Replacing the long-range repulsion in a 12-dot piece of the triangular lattice by a short-range lower bound

The dots, with one orbital each, lie on a triangular grid:

   1   2       3   4
 5   6   7   8   9
      10  11
        12

The 20 nearest-neighbour bonds are 1–2, 3–4, 5–6–7–8–9, 10–11–12, 1–5, 1–6, 2–6, 2–7, 3–8, 3–9, 4–9, 6–10, 7–10, 7–11, 8–11 and 10–12. The Hamiltonian is H = −t Σ hᵢⱼ + U Σ nᵢ↑nᵢ↓ + Σ Vᵢⱼnᵢnⱼ, where hᵢⱼ = Σσ (c†ᵢσ cⱼσ + h.c.) hops along a bond. Here t = 1 and U = 6, so energies are in units of t. The last sum has each pair of dots once. At r spacings apart, Vᵢⱼ is 2/r rounded to 0.01.

E₀ is the lowest energy of this finite extended Hubbard model with four electrons. How much of the repulsion can a short-range model keep, while staying below it as an operator?

Bounds are rounded outwards (lower ones down, upper ones up), and the uniform repulsion W is rounded down. Errors come from the printed numbers.

Up to one-body terms the repulsion is ½Σᵢⱼ Vᵢⱼnᵢnⱼ, with Vᵢᵢ = U. Some of its rows are:
dot 1: 6.00, 2.00, 0.67, 0.50, 2.00, 2.00, 1.15, 0.76, 0.55, 1.00, 0.76, 0.67
dot 2: 2.00, 6.00, 1.00, 0.67, 1.15, 2.00, 2.00, 1.15, 0.76, 1.15, 1.00, 0.76
dot 3: 0.67, 1.00, 6.00, 2.00, 0.55, 0.76, 1.15, 2.00, 2.00, 0.76, 1.00, 0.67
dot 4: 0.50, 0.67, 2.00, 6.00, 0.44, 0.55, 0.76, 1.15, 2.00, 0.58, 0.76, 0.55
dot 5: 2.00, 1.15, 0.55, 0.44, 6.00, 2.00, 1.00, 0.67, 0.50, 1.15, 0.76, 0.76
dot 6: 2.00, 2.00, 0.76, 0.55, 2.00, 6.00, 2.00, 1.00, 0.67, 2.00, 1.15, 1.00

Put xᵢ = nᵢ − ρᵢ, with ρ = (0.41, 0.26, 0.36, 0.4, 0.31, 0.4, 0.31, 0.3, 0.39, 0.31, 0.33, 0.22) rounded from the density of H's numerical ground state, so that Σxᵢ = 0; all eigenvalues below are on such neutral vectors. If V − W is positive semidefinite on them, dropping ½x·(V − W)x can only lower the energy. This is Onsager's argument, and it leaves the repulsion W and a one-body potential. The simpler model's ground state, tried in the full H, also gives an upper bound. A uniform on-site W can be as large as V's least eigenvalue, 3.230, whose charge pattern is (0.16, −0.30, 0.25, −0.21, −0.04, 0.01, 0.53, −0.56, 0.25, −0.32, 0.12, 0.09). With W = 3.22, the dropped term's mean in H's numerical ground state is spread over V's eigenvectors as follows.

eigenvalue v | ⟨x²⟩ along it | ½(v − 3.22)⟨x²⟩
3.230 | 0.3074 | 0.002
3.374 | 0.3387 | 0.026
3.386 | 0.3025 | 0.025
3.681 | 0.3124 | 0.072
3.925 | 0.3341 | 0.118
3.995 | 0.3283 | 0.127
4.486 | 0.2703 | 0.171
4.707 | 0.2536 | 0.189
5.627 | 0.2196 | 0.264
7.329 | 0.1342 | 0.276
9.092 | 0.0819 | 0.240

A small semidefinite program then chooses, for each of three ranges, a W that is positive semidefinite on neutral vectors and makes that mean nearly least, and V − W ⪰ 0 is checked exactly after rounding. The longest-ranged W is not shown. The table has each entry where some W isn't 0.

dot or pair | V | W on-site | W up to one bond
1 | 6.00 | 3.67 | 4.93
2 | 6.00 | 2.88 | 4.50
3 | 6.00 | 3.83 | 4.85
4 | 6.00 | 3.43 | 5.08
5 | 6.00 | 3.68 | 4.63
6 | 6.00 | 3.36 | 4.52
7 | 6.00 | 3.10 | 4.04
8 | 6.00 | 2.65 | 4.17
9 | 6.00 | 3.89 | 4.63
10 | 6.00 | 3.23 | 4.53
11 | 6.00 | 3.41 | 4.44
12 | 6.00 | 3.74 | 5.11
1–2 | 2.00 | 0 | 0.84
1–5 | 2.00 | 0 | 0.92
1–6 | 2.00 | 0 | 0.83
2–6 | 2.00 | 0 | 0.71
2–7 | 2.00 | 0 | 0.56
3–4 | 2.00 | 0 | 1.08
3–8 | 2.00 | 0 | 0.63
3–9 | 2.00 | 0 | 0.88
4–9 | 2.00 | 0 | 0.96
5–6 | 2.00 | 0 | 0.73
6–7 | 2.00 | 0 | 0.52
6–10 | 2.00 | 0 | 0.60
7–8 | 2.00 | 0 | 0.51
7–10 | 2.00 | 0 | 0.53
7–11 | 2.00 | 0 | 0.45
8–9 | 2.00 | 0 | 0.56
8–11 | 2.00 | 0 | 0.51
10–11 | 2.00 | 0 | 0.71
10–12 | 2.00 | 0 | 0.93
11–12 | 2.00 | 0 | 0.93

Each interacting model's energy is certified by Cholesky factorization in every spin sector, in about 2.1 s. The best determinant found, which breaks spin symmetry with |n↑ − n↓| up to 0.34, gives −4.506, which is 0.440 above the last row's upper bound. Errors are measured from that bound, as shares of this correlation energy.

W | largest eigenvalue of V − W | dropped term's mean in H's state | Σ⟨nᵢ↑nᵢ↓⟩ in the simpler model | E₀ ≥ | E₀ ≤ | lower bound's error
none (Hartree) | 9.09 | 6.151 | 0.35 | −11.575 | −4.129 | 1507%
uniform on-site | 5.87 | 1.510 | 0.17 | −6.554 | −4.821 | 365%
on-site | 5.59 | 1.230 | 0.16 | −6.269 | −4.830 | 301%
up to one bond | 2.33 | 0.325 | 0.13 | −5.281 | −4.937 | 76%
up to two bonds | 0.75 | 0.111 | 0.13 | −5.060 | −4.944 | 26%
all of V | 0.00 | 0.000 | 0.13 | −4.947 | −4.946 | –

Cutting V off in the fluctuations x, while keeping the one-body potential, isn't safe. Taking U alone or U and the bonds' Vᵢⱼ as W leaves least eigenvalues of −2.77 and −3.07 in V − W, and gives energies of about −2.551 and −4.675, both above E₀.